Choosing operators to bound an observable: one Ca–C σ bond and one C–H σ bond of the molecule [CH3][CaH]

The molecule CH₄Ca (SMILES [CH3][CaH]). Bond lengths in Å: C–Ca 2.31; C–H3 1.10. We keep 4 electrons in 4 atom-centred combinations of RHF/def2-SVP orbitals, and freeze the other 26. They are 1 = sp(C→H3), 2 = s(H3), 3 = sp(C→Ca), 4 = sp(Ca→C).

Let a_p and b_p remove an up and a down electron from orbital p, and E_pq = a_p†a_q + b_p†b_q. Then H = Σ h_pq E_pq + ½ Σ (pq|rs) (E_pq E_rs − δ_qr E_ps) is defined by these rounded integrals, with h_pq = h_qp and (pq|rs) = (qp|rs) = (rs|pq). Any others are set to zero. That can drop small repulsion integrals, apart from their mean field, which we add to h. With that and the rounding, this H is only a model of the active space. Energies are in millihartree.
h11 = −1807, h22 = −1457, h33 = −1692, h44 = −761, h12 = −400, h13 = −126, h14 = −50, h23 = −28, h24 = −82, h34 = −166
(11|11) = 767, (11|22) = 487, (11|33) = 539, (11|44) = 238, (22|22) = 804, (22|33) = 339, (22|44) = 199, (33|33) = 586, (33|44) = 264, (44|44) = 258
(12|12) = 15, (13|13) = 49, (14|14) = 5, (23|23) = 6, (24|24) = 2, (34|34) = 10
(11|12) = −2, (11|13) = 19, (11|14) = 23, (11|23) = 12, (11|34) = 5, (22|12) = 19, (22|13) = 16, (22|14) = 21, (22|23) = −13, (22|24) = 4, (22|34) = 9, (33|12) = −17, (33|13) = 21, (33|14) = 12, (33|23) = 20, (33|24) = −2, (33|34) = 19, (44|12) = −2, (44|13) = 6, (44|14) = −2, (44|23) = 7, (44|24) = −4, (44|34) = 17
(12|13) = 6, (12|23) = −2, (12|34) = 2, (13|23) = −2, (13|24) = 3, (13|34) = 5

E₀ is the lowest energy of this finite-basis H for 4 electrons with total spin 0. ⟨H⟩ is linear in the moments γ_pq = ⟨E_pq⟩ and Γ(pq|rs) = ⟨E_pq E_rs⟩ − δ_qr γ_ps, the spin-free one- and two-electron reduced density matrices (RDMs). As H is real, we can take the state to be real, with γ_pq = γ_qp and Γ(pq|rs) = Γ(rs|pq) = Γ(qp|sr). Minimizing ⟨H⟩ over all values of the moments that meet a chosen set of necessary conditions is a semidefinite program, and gives a lower bound (the variational 2-RDM method, or bootstrap).

Our operators are the excitations E_pq, the triplet excitations M_pq = √6 b_p†a_q, the singlet pairs S_pq = b_q a_p + b_p a_q, the triplet pairs T_pq = √6 a_q a_p, the hole pairs S† and T†, and c_p = √2 a_p and c†. The square roots only clear fractions. Averaging a state over all directions of its spin leaves γ and Γ unchanged, so we always do so, for trial states too. Then γ and Γ determine the averages of our operators' products. Normal ordering gives
⟨E_pq†E_rs⟩ = δ_pr γ_qs + Γ(qp|rs)
⟨S_pq†S_rs⟩ = Γ(pr|qs) + Γ(ps|qr)
⟨T_pq†T_rs⟩ = Γ(pr|qs) − Γ(ps|qr)
For holes, add 2δ_pq w_rs + 2δ_rs w_pq − δ_ps w_rq − δ_rq w_ps to each Γ(pq|rs), where w = δ − γ.

The N-representability conditions that we impose are:
- Sum rules, two for the number of electrons and one for the total spin: Σ γ_pp = 4, Σ_r Γ(pq|rr) = 3γ_pq and Σ_r Γ(pr|rq) = 0.
- Box bounds: 0 ≤ γ_pp ≤ 2, 0 ≤ Γ(pp|qq) ≤ 4, and any other γ is within ±1 and Γ within ±2.
- ⟨A†A⟩ ≥ 0 for each single operator A above.
- The square O†O has ⟨O†O⟩ ≥ 0 for every real combination O of the operators in a chosen basis, so that their moment matrix ⟨A†B⟩ is positive semidefinite. It has a block for each type of operator, and the constant 1 counts as type E. Complete blocks give the P (S, T), Q (S†, T†) and G (E, M) conditions.

This H is small enough to diagonalize, so we do that first. To make a trial state, we take the main kets of the exact lowest state, and optimize and round their amplitudes. This trial state, which we don't normalize, gives an upper bound. In its kets, pq creates the singlet pair a_p†b_q† + a_q†b_p†, and pp creates a_p†b_p†.
ψ = 200|12 33⟩ + 175|11 33⟩ + 160|22 33⟩ + 87|12 34⟩ + 82|11 34⟩ + 60|22 34⟩ + 25|11 44⟩ + 23|12 44⟩ + 19|14 33⟩ + 16|24 33⟩ + 15|22 44⟩ − 8|13 44⟩ − 7|11 23⟩ − 7|23 44⟩ − 6|11 22⟩ − 4|11 24⟩ + 3|13 24⟩
Its energy is U ≈ −4691.471, and its correlation energy, counted from the determinant of its most occupied natural orbitals, is 17.7. The orbitals hold 1.06, 0.93, 1.71 and 0.29 electrons, each rounded separately. By the gap we mean U minus the lower bound, and by a gain or loss a rise or fall of the lower bound. We also solve with complete blocks beforehand, and use that bound and E₀ to judge our progress and decide when to stop.

We want to bound X = 0.5Γ(22|22) in the lowest state with this number and spin. It is the probability that orbital 2 holds two electrons, and is 0.174 in ψ. That lowest state has ⟨H⟩ ≤ U, so we add that to the conditions, and find the least and the greatest X that they allow. We start from 41 operators, add 5 by a greedy search for the energy's bound, and drop 6 that add little to it. That gives this basis:
Complete blocks: c, c†
Block E: all but E13, E14, E23, E24, E32 and E33
Block M: all but M13, M14, M24, M31, M33, M41 and M42
Block S: all but S13, S14, S23 and S24
Block S†: S11†, S12†, S33†, S34†
Block T†: T12†, T34†

We first find the interval that complete blocks allow, so that we can stop if ours gets nearly as narrow. At each step we look for single operators or groups of up to three that would rule out the solution at either end, and shortlist them by cheap estimates that use ψ. We try each candidate by solving for both ends again, and keep the one that narrows the interval most per operator. Those that we show or work through are picked afterwards: the winner, the best for each end and for the energy, and a sample that favours the better ones. We give each with the lowest eigenvalue that its block would have at each end's solution, and with what it would gain for the energy's own lower bound. The ends are rounded outwards, and their rises and falls follow from the rounded ends. Choices are made before rounding, and ties or very near ties are broken arbitrarily. Gains, losses and computed bounds follow from the rounded gaps, so a very small gain or loss shows as zero. Moments, matrix entries, weights and other diagnostics are each rounded from unrounded values, so they can disagree in the last digits, or show as zero when small. Numbers are computed in floating point unless they are called proved. Proved bounds are also rounded outwards, and the proof rounds U up. By the minimizer we mean the optimal moments, taken near their analytic centre if they aren't unique.

Step 1. Now 0.094 ≤ X ≤ 0.254, and the gap is 13.03. We try 22 candidates, and show 10.
The solution with the greatest X has Γ(24|44) = −0.067 (0.01 in ψ; coefficient −8 in ⟨H⟩, counting every term with this moment), Γ(22|44) = 0.27, Γ(23|44) = 0.10, Γ(24|42) = −0.17, Γ(24|43) = 0.01, Γ(33|44) = 0.28, Γ(34|43) = 0.27, Γ(34|44) = 0.05 and Γ(44|44) = 0.014. For O = S44 + 0.8 S24 − 0.3 S34,
⟨O†O⟩ = 2Γ(44|44) + 0.64[Γ(22|44) + Γ(24|42)] + 0.09[Γ(33|44) + Γ(34|43)] + 3.2Γ(24|44) − 1.2Γ(34|44) − 0.48[Γ(23|44) + Γ(24|43)] = 0.028 + 0.064 + 0.050 − 0.214 − 0.060 − 0.053 = −0.185, against 0.11 in ψ.
add | eigenvalue at the least X | at the greatest | rise of the least X | fall of the greatest | gain for the energy
E23, E24 | −0.42 | −0.22 | 0.019 | 0.020 | 5.94
M13 | −0.52 | −0.30 | 0.009 | 0.009 | 2.63
M41 | −0.15 | −0.22 | 0.004 | 0.008 | 2.14
M42 | −0.70 | −0.43 | 0.018 | 0.020 | 5.76
S14 | −0.13 | −0.12 | 0.002 | 0.003 | 0.93
S24 | −0.33 | −0.17 | 0.009 | 0.005 | 2.40
S13† | −0.18 | −0.089 | 0.005 | 0.004 | 1.58
T23, T24, T34 | −0.54 | −0.24 | 0.013 | 0.010 | 3.45
T14† | −0.086 | −0.065 | 0.004 | 0.004 | 1.19
T24† | −0.13 | −0.069 | 0.006 | 0.008 | 2.49
We keep M42, which moves an electron from s(H3) to sp(Ca→C) and flips its spin.

Step 2. Now 0.1121 ≤ X ≤ 0.2331, and the gap is 7.27. We try 22 candidates, and show 9.
The solution with the greatest X has γ22 = 1.03 (0.93 in ψ). For A = T34†, B = T12† and C = T24†,
⟨A†A⟩ = 6 − 3γ33 − 3γ44 + Γ(33|44) − Γ(34|43) = 0.011
⟨A†B⟩ = Γ(13|24) − Γ(14|23) = −0.014, ⟨B†B⟩ = 6 − 3γ11 − 3γ22 + Γ(11|22) − Γ(12|21) = 0.02
⟨A†C⟩ = −3γ23 + Γ(23|44) − Γ(24|43) = 0.22, ⟨B†C⟩ = 3γ14 + Γ(12|24) − Γ(14|22) = 0.14, ⟨C†C⟩ = 6 − 3γ22 − 3γ44 + Γ(22|44) − Γ(24|42) = 2.45
So O = A + 0.7B − 0.1C has ⟨O†O⟩ = −0.038, against 0.0039 in ψ.
add | at the least | at the greatest | rise | fall | energy
E14 | −0.070 | −0.079 | 0.0033 | 0.0031 | 0.88
E23 | −0.078 | −0.050 | 0.0052 | 0.0062 | 1.40
M13 | −0.48 | −0.33 | 0.0125 | 0.0111 | 2.59
M24 | −0.33 | −0.21 | 0.0086 | 0.0051 | 1.65
M31 | −0.15 | −0.16 | 0.0034 | 0.0040 | 0.68
S14 | −0.14 | −0.10 | 0.0040 | 0.0038 | 1.03
S13† | −0.087 | −0.057 | 0.0037 | 0.0052 | 0.99
T13†, T14† | −0.24 | −0.17 | 0.0029 | 0.0045 | 0.96
T24† | −0.030 | −0.028 | 0.0017 | 0.0008 | 0.36
We keep M13, which moves an electron from sp(C→Ca) to sp(C→H3) and flips its spin.

Step 3. Now 0.1246 ≤ X ≤ 0.2220, and the gap is 4.68. We try 23 candidates, and show 6.
The solution with the least X has Γ(12|41) = −0.07 (0.05 in ψ; coefficient 0 in ⟨H⟩). For A = T12, B = T14 and C = T23,
⟨A†A⟩ = Γ(11|22) − Γ(12|21) = 0.01
⟨A†B⟩ = Γ(11|24) − Γ(12|41) = 0.08, ⟨B†B⟩ = Γ(11|44) − Γ(14|41) = 0.55
⟨A†C⟩ = Γ(12|23) − Γ(13|22) = −0.08, ⟨B†C⟩ = Γ(12|43) − Γ(13|42) = 1.03, ⟨C†C⟩ = Γ(22|33) − Γ(23|32) = 2.20
So O = A − 0.7B + 0.3C has ⟨O†O⟩ = −0.12, against 0.006 in ψ.
add | at the least | at the greatest | rise | fall | energy
E13 | −0.0060 | −0.0042 | 0.0023 | 0.0021 | 0.41
E13, E24 | −0.094 | −0.053 | 0.0083 | 0.0060 | 1.24
E32 | −0.054 | −0.026 | 0.0049 | 0.0023 | 0.68
M14 | −0.25 | −0.15 | 0.0071 | 0.0049 | 1.08
S23 | −0.020 | −0.0089 | 0.0026 | 0.0009 | 0.38
T12, T14, T23 | −0.075 | −0.031 | 0.0046 | 0.0014 | 0.57
We keep M14, which moves an electron from sp(Ca→C) to sp(C→H3) and flips its spin.

Step 4. Now 0.1317 ≤ X ≤ 0.2171, and the gap is 3.60. We try 23 candidates, and show 9.
The solution with the greatest X has Γ(11|33) = 1.67 (1.79 in ψ) and γ22 = 1.00 (0.93 in ψ). For A = S13†, B = S23†, C = S33† and D = S22†,
⟨A†A⟩ = 2 − γ11 − γ33 + Γ(11|33) + Γ(13|31) = 0.1099
⟨A†B⟩ = −γ12 + Γ(12|33) + Γ(13|32) = −0.1343, ⟨B†B⟩ = 2 − γ22 − γ33 + Γ(22|33) + Γ(23|32) = 0.1719
⟨A†C⟩ = −2γ13 + 2Γ(13|33) = −0.0178, ⟨B†C⟩ = −2γ23 + 2Γ(23|33) = 0.0016, ⟨C†C⟩ = 4 − 4γ33 + 2Γ(33|33) = 0.039
⟨A†D⟩ = 2Γ(12|32) = −0.016, ⟨B†D⟩ = −2γ23 + 2Γ(22|23) = 0.097, ⟨C†D⟩ = 2Γ(23|23) = −0.083, ⟨D†D⟩ = 4 − 4γ22 + 2Γ(22|22) = 0.85
So O = A + 0.8B + 0.3C − 0.04D has ⟨O†O⟩ = −0.0029, against 0.018 in ψ.
add | at the least | at the greatest | rise | fall | energy
E32 | −0.035 | −0.021 | 0.0034 | 0.0025 | 0.45
M31 | −0.056 | −0.029 | 0.0058 | 0.0031 | 0.66
S23 | −0.011 | −0.0074 | 0.0020 | 0.0012 | 0.26
S24 | −0.029 | −0.016 | 0.0044 | 0.0022 | 0.50
S13†, S22†, S23† | −0.022 | −0.015 | 0.0037 | 0.0038 | 0.61
T13† | −0.0033 | −0.012 | 0.0001 | 0.0001 | 0.01
T13†, T14† | −0.035 | −0.029 | 0.0024 | 0.0020 | 0.31
T14†, T23† | −0.044 | −0.034 | 0.0105 | 0.0084 | 1.42
T23†, T24† | −0.039 | −0.032 | 0.0023 | 0.0020 | 0.33
We keep T14† and T23†.

Step 5. Now 0.1422 ≤ X ≤ 0.2087, and the gap is 2.184. We try 19 candidates, and show 7.
The solution with the greatest X has Γ(11|33) = 1.70 (1.79 in ψ). For A = S13†, B = S23† and C = S44†,
⟨A†A⟩ = 2 − γ11 − γ33 + Γ(11|33) + Γ(13|31) = 0.0960
⟨A†B⟩ = −γ12 + Γ(12|33) + Γ(13|32) = −0.1372, ⟨B†B⟩ = 2 − γ22 − γ33 + Γ(22|33) + Γ(23|32) = 0.187
⟨A†C⟩ = 2Γ(14|34) = 0.05, ⟨B†C⟩ = 2Γ(24|34) = 0.05, ⟨C†C⟩ = 4 − 4γ44 + 2Γ(44|44) = 2.88
So O = A + 0.7B − 0.03C has ⟨O†O⟩ = −0.0070, against 0.0070 in ψ.
add | at the least | at the greatest | rise | fall | energy
E24 | −0.0027 | −0.0033 | 0.0014 | 0.0011 | 0.168
M24 | −0.049 | −0.035 | 0.0029 | 0.0030 | 0.368
S13†, S23†, S44† | −0.014 | −0.012 | 0.0028 | 0.0032 | 0.375
S22† | −0.0039 | −0.0020 | 0.0004 | 0.0002 | 0.029
S23† | −0.0029 | −0.0027 | 0.0004 | 0.0002 | 0.041
T13† | −0.016 | −0.011 | 0.0006 | 0.0006 | 0.071
T13†, T24† | −0.032 | −0.020 | 0.0020 | 0.0026 | 0.277
We keep M24, which moves an electron from sp(Ca→C) to s(H3) and flips its spin.

Step 6. Now 0.1451 ≤ X ≤ 0.2057, and the gap is 1.816. We try 23 candidates, and show 7.
The solution with the greatest X has Γ(11|12) = 0.494 (0.523 in ψ; coefficient −4 in ⟨H⟩) and Γ(11|11) = 0.44 (0.47 in ψ). For A = S11†, B = S12† and C = S23†,
⟨A†A⟩ = 4 − 4γ11 + 2Γ(11|11) = 0.8359
⟨A†B⟩ = −2γ12 + 2Γ(11|12) = −0.9750, ⟨B†B⟩ = 2 − γ11 − γ22 + Γ(11|22) + Γ(12|21) = 1.1434
⟨A†C⟩ = 2Γ(12|13) = 0.008, ⟨B†C⟩ = −γ13 + Γ(12|23) + Γ(13|22) = −0.055, ⟨C†C⟩ = 2 − γ22 − γ33 + Γ(22|33) + Γ(23|32) = 0.17
So O = A + 0.86B + 0.2C has ⟨O†O⟩ = −0.0044, against 0.010 in ψ.
add | at the least | at the greatest | rise | fall | energy
E13 | −0.0020 | −0.0019 | 0.0019 | 0.0017 | 0.208
E13, E14, E24 | −0.0070 | −0.0066 | 0.0073 | 0.0060 | 0.709
E13, E24 | −0.0051 | −0.0045 | 0.0049 | 0.0044 | 0.513
E24 | −0.0026 | −0.0024 | 0.0020 | 0.0016 | 0.205
S14, S24 | −0.0052 | −0.0055 | 0.0020 | 0.0014 | 0.203
S23† | −0.0021 | −0.0029 | 0.0001 | 0.0004 | 0.032
T24† | −0.0056 | −0.0076 | 0.0006 | 0.0007 | 0.071
We keep E13 and E24.

Step 7. Now 0.1500 ≤ X ≤ 0.2013, and the gap is 1.303. We try 22 candidates, and show 7.
The solution with the greatest X has Γ(23|42) = −0.341 (−0.322 in ψ; coefficient 0 in ⟨H⟩) and Γ(23|32) = −0.833 (−0.800 in ψ; coefficient 6 in ⟨H⟩). For A = E32, B = E42 and C = E41,
⟨A†A⟩ = γ22 + Γ(23|32) = 0.1441
⟨A†B⟩ = Γ(23|42) = −0.34123, ⟨B†B⟩ = γ22 + Γ(24|42) = 0.8405
⟨A†C⟩ = Γ(14|32) = −0.3338, ⟨B†C⟩ = γ12 + Γ(14|42) = 0.8518, ⟨C†C⟩ = γ11 + Γ(14|41) = 0.8843
So O = A + 0.9B − 0.5C has ⟨O†O⟩ = −0.0011, against 0.0076 in ψ.
add | at the least | at the greatest | rise | fall | energy
E14 | −0.0047 | −0.0027 | 0.0024 | 0.0016 | 0.196
E14, E23 | −0.0060 | −0.0050 | 0.0038 | 0.0038 | 0.359
E14, E32, E33 | −0.0075 | −0.0052 | 0.0041 | 0.0042 | 0.384
E23 | −0.00046 | −0.00089 | 0.0015 | 0.0015 | 0.151
E32 | −0.0037 | −0.0037 | 0.0019 | 0.0021 | 0.189
M31 | −0.0094 | −0.0072 | 0.0012 | 0.0010 | 0.107
T13† | −0.0032 | −0.0012 | 0.0006 | 0.0002 | 0.040
We keep E14, which moves an electron from sp(Ca→C) to sp(C→H3).

Step 8. Now 0.1524 ≤ X ≤ 0.1997, and the gap is 1.107. We try 19 candidates, and show 5.
The solution with the greatest X has Γ(23|32) = −0.830 (−0.800 in ψ; coefficient 6 in ⟨H⟩) and Γ(23|42) = −0.339 (−0.322 in ψ; coefficient 0 in ⟨H⟩). For A = E32, B = E42, C = E41 and D = E12,
⟨A†A⟩ = γ22 + Γ(23|32) = 0.1431
⟨A†B⟩ = Γ(23|42) = −0.3389, ⟨B†B⟩ = γ22 + Γ(24|42) = 0.8365
⟨A†C⟩ = Γ(14|32) = −0.3321, ⟨B†C⟩ = γ12 + Γ(14|42) = 0.8495, ⟨C†C⟩ = γ11 + Γ(14|41) = 0.886
⟨A†D⟩ = Γ(12|23) = −0.066, ⟨B†D⟩ = Γ(12|24) = 0.023, ⟨C†D⟩ = Γ(12|14) = 0.042, ⟨D†D⟩ = γ22 + Γ(12|21) = 1.54
So O = A + 0.87B − 0.46C + 0.04D has ⟨O†O⟩ = −0.0031, against 0.0049 in ψ.
add | at the least | at the greatest | rise | fall | energy
E23 | −0.0018 | −0.0027 | 0.0014 | 0.0022 | 0.163
E32 | −0.0034 | −0.0037 | 0.0017 | 0.0026 | 0.188
M31, M33, M41 | −0.0066 | −0.0067 | 0.0016 | 0.0017 | 0.150
S13 | −0.0036 | −0.0030 | 0.0012 | 0.0009 | 0.097
S23† | −0.00052 | −0.00044 | 0.0001 | 0.0001 | 0.010
We keep E32, which moves an electron from s(H3) to sp(C→Ca).

Step 9. Now 0.1541 ≤ X ≤ 0.1971, and the gap is 0.919. We try 21 candidates, and show 7.
The solution with the greatest X has Γ(11|33) = 1.74 (1.79 in ψ) and γ13 = −0.008 (−0.016 in ψ; coefficient −252 in ⟨H⟩). For A = S13†, B = S33†, C = S14† and D = S34†,
⟨A†A⟩ = 2 − γ11 − γ33 + Γ(11|33) + Γ(13|31) = 0.11603
⟨A†B⟩ = −2γ13 + 2Γ(13|33) = −0.00320, ⟨B†B⟩ = 4 − 4γ33 + 2Γ(33|33) = 0.0364
⟨A†C⟩ = −γ34 + Γ(11|34) + Γ(13|41) = −0.3131, ⟨B†C⟩ = 2Γ(13|43) = −0.0014, ⟨C†C⟩ = 2 − γ11 − γ44 + Γ(11|44) + Γ(14|41) = 0.8625
⟨A†D⟩ = −γ14 + Γ(13|34) + Γ(14|33) = −0.0155, ⟨B†D⟩ = −2γ34 + 2Γ(33|34) = −0.1318, ⟨C†D⟩ = −γ13 + Γ(13|44) + Γ(14|43) = 0.0468, ⟨D†D⟩ = 2 − γ33 − γ44 + Γ(33|44) + Γ(34|43) = 0.520
So O = A + 0.9B + 0.35C + 0.23D has ⟨O†O⟩ = −0.0013, against 0.0031 in ψ.
add | at the least | at the greatest | rise | fall | energy
E23 | −0.0013 | −0.0015 | 0.0025 | 0.0031 | 0.228
S14 | −0.0037 | −0.0021 | 0.0007 | 0.0005 | 0.051
S24 | −0.0032 | −0.0018 | 0.0003 | 0.0003 | 0.024
S13†, S14† | −0.0027 | −0.0024 | 0.0010 | 0.0008 | 0.080
S13†, S14†, S22† | −0.0044 | −0.0043 | 0.0012 | 0.0013 | 0.106
S24† | −0.00089 | −0.00021 | 0.0002 | 0.0000 | 0.011
T24† | −0.00070 | −0.00050 | 0.0002 | 0.0001 | 0.009
We keep E23, which moves an electron from sp(C→Ca) to s(H3).

Step 10. Now 0.1566 ≤ X ≤ 0.1940, and the gap is 0.691. We try 20 candidates, and show 9.
The solution with the least X has γ11 = 1.086 (1.059 in ψ). For A = T12†, B = T14† and C = T24†,
⟨A†A⟩ = 6 − 3γ11 − 3γ22 + Γ(11|22) − Γ(12|21) = 0.023824
⟨A†B⟩ = −3γ24 + Γ(11|24) − Γ(12|41) = −0.23556, ⟨B†B⟩ = 6 − 3γ11 − 3γ44 + Γ(11|44) − Γ(14|41) = 2.341
⟨A†C⟩ = 3γ14 + Γ(12|24) − Γ(14|22) = 0.25506, ⟨B†C⟩ = −3γ12 + Γ(12|44) − Γ(14|42) = −2.493, ⟨C†C⟩ = 6 − 3γ22 − 3γ44 + Γ(22|44) − Γ(24|42) = 2.762
So O = A + 0.06B − 0.039C has ⟨O†O⟩ = −0.000042, against 0.00039 in ψ.
add | at the least | at the greatest | rise | fall | energy
M41 | −0.0010 | −0.00093 | 0.0007 | 0.0004 | 0.038
S14 | −0.0014 | −0.00072 | 0.0004 | 0.0002 | 0.022
S13†, S22†, S44† | −0.0033 | −0.0032 | 0.0005 | 0.0005 | 0.033
S14† | −0.00052 | −0.00028 | 0.0002 | 0.0001 | 0.006
S22† | −0.0019 | −0.0016 | 0.0003 | 0.0004 | 0.024
S22†, S23†, S44† | −0.0033 | −0.0033 | 0.0006 | 0.0007 | 0.043
S23† | −0.00042 | −0.00028 | 0.0002 | 0.0001 | 0.007
S44† | −0.00018 | −0.00041 | 0.0001 | 0.0001 | 0.004
T24† | −0.000072 | −0.000008 | 0.0001 | 0.0000 | 0.001
We keep M41, which moves an electron from sp(C→H3) to sp(Ca→C) and flips its spin.

Step 11. Now 0.1573 ≤ X ≤ 0.1936, and the gap is 0.653. We try 15 candidates, and show 7.
The solution with the greatest X has γ22 = 0.965 (0.934 in ψ) and Γ(11|12) = 0.506 (0.523 in ψ; coefficient −4 in ⟨H⟩). For A = S12†, B = S11† and C = S22†,
⟨A†A⟩ = 2 − γ11 − γ22 + Γ(11|22) + Γ(12|21) = 1.1540
⟨A†B⟩ = −2γ12 + 2Γ(11|12) = −0.9485, ⟨B†B⟩ = 4 − 4γ11 + 2Γ(11|11) = 0.7882
⟨A†C⟩ = −2γ12 + 2Γ(12|22) = −1.0217, ⟨B†C⟩ = 2Γ(12|12) = 0.8283, ⟨C†C⟩ = 4 − 4γ22 + 2Γ(22|22) = 0.9153
So O = A + 0.6B + 0.56C has ⟨O†O⟩ = −0.0011, against 0.0016 in ψ.
add | at the least | at the greatest | rise | fall | energy
M31 | −0.00091 | −0.0013 | 0.0001 | 0.0001 | 0.007
S22† | −0.0018 | −0.0016 | 0.0002 | 0.0003 | 0.019
S13 | −0.00091 | −0.00057 | 0.0003 | 0.0002 | 0.017
S23 | −0.0010 | −0.00059 | 0.0002 | 0.0001 | 0.013
S14† | −0.00046 | −0.00032 | 0.0001 | 0.0001 | 0.007
S22†, S23†, S44† | −0.0035 | −0.0036 | 0.0005 | 0.0007 | 0.043
S23† | −0.00048 | −0.00036 | 0.0002 | 0.0001 | 0.010
We keep S22†, which puts a singlet pair into s(H3).

Step 12. Now 0.1575 ≤ X ≤ 0.1933, and the gap is 0.634. We try 16 candidates, and show 8.
add | at the least | at the greatest | rise | fall | energy
S13 | −0.0018 | −0.0011 | 0.0006 | 0.0005 | 0.037
S14 | −0.0018 | −0.0011 | 0.0006 | 0.0005 | 0.034
S23 | −0.0019 | −0.0011 | 0.0005 | 0.0004 | 0.031
S24 | −0.0016 | −0.0010 | 0.0004 | 0.0004 | 0.025
S13†, S14† | −0.0019 | −0.0019 | 0.0004 | 0.0005 | 0.034
S13†, S23† | −0.0022 | −0.0022 | 0.0008 | 0.0009 | 0.061
S24† | −0.00039 | −0.00026 | 0.0001 | 0.0001 | 0.004
T13† | −0.000031 | −0.000035 | 0.0001 | 0.0001 | 0.002
We keep S13, which takes a singlet pair from sp(C→H3) and sp(C→Ca).

We have added 14 operators. We stop here, because little is left to gain in this way. A greedy search for the energy's bound, in which we allow larger groups, would have added the same ones.
basis | least X | greatest X | energy's gap
chosen for X | 0.158 | 0.193 | 0.597
complete | 0.159 | 0.192 | 0.516

For a proof, we bound H + fX from below with our basis, where 1/|f| is about the multiplier of the energy condition at each end. The certificates, rounded to rational numbers and verified in exact arithmetic, prove that in every state with this number and spin:
⟨H⟩ + 72X ≥ −4680.09, so ⟨H⟩ ≤ −4691.47 gives X ≥ 0.158.
⟨H⟩ − 66X ≥ −4704.20, so ⟨H⟩ ≤ −4691.47 gives X ≤ 0.193.
So we have proved 0.158 ≤ X ≤ 0.193 in the lowest state of this H with this number and spin. The exact state from our earlier diagonalization has X ≈ 0.176.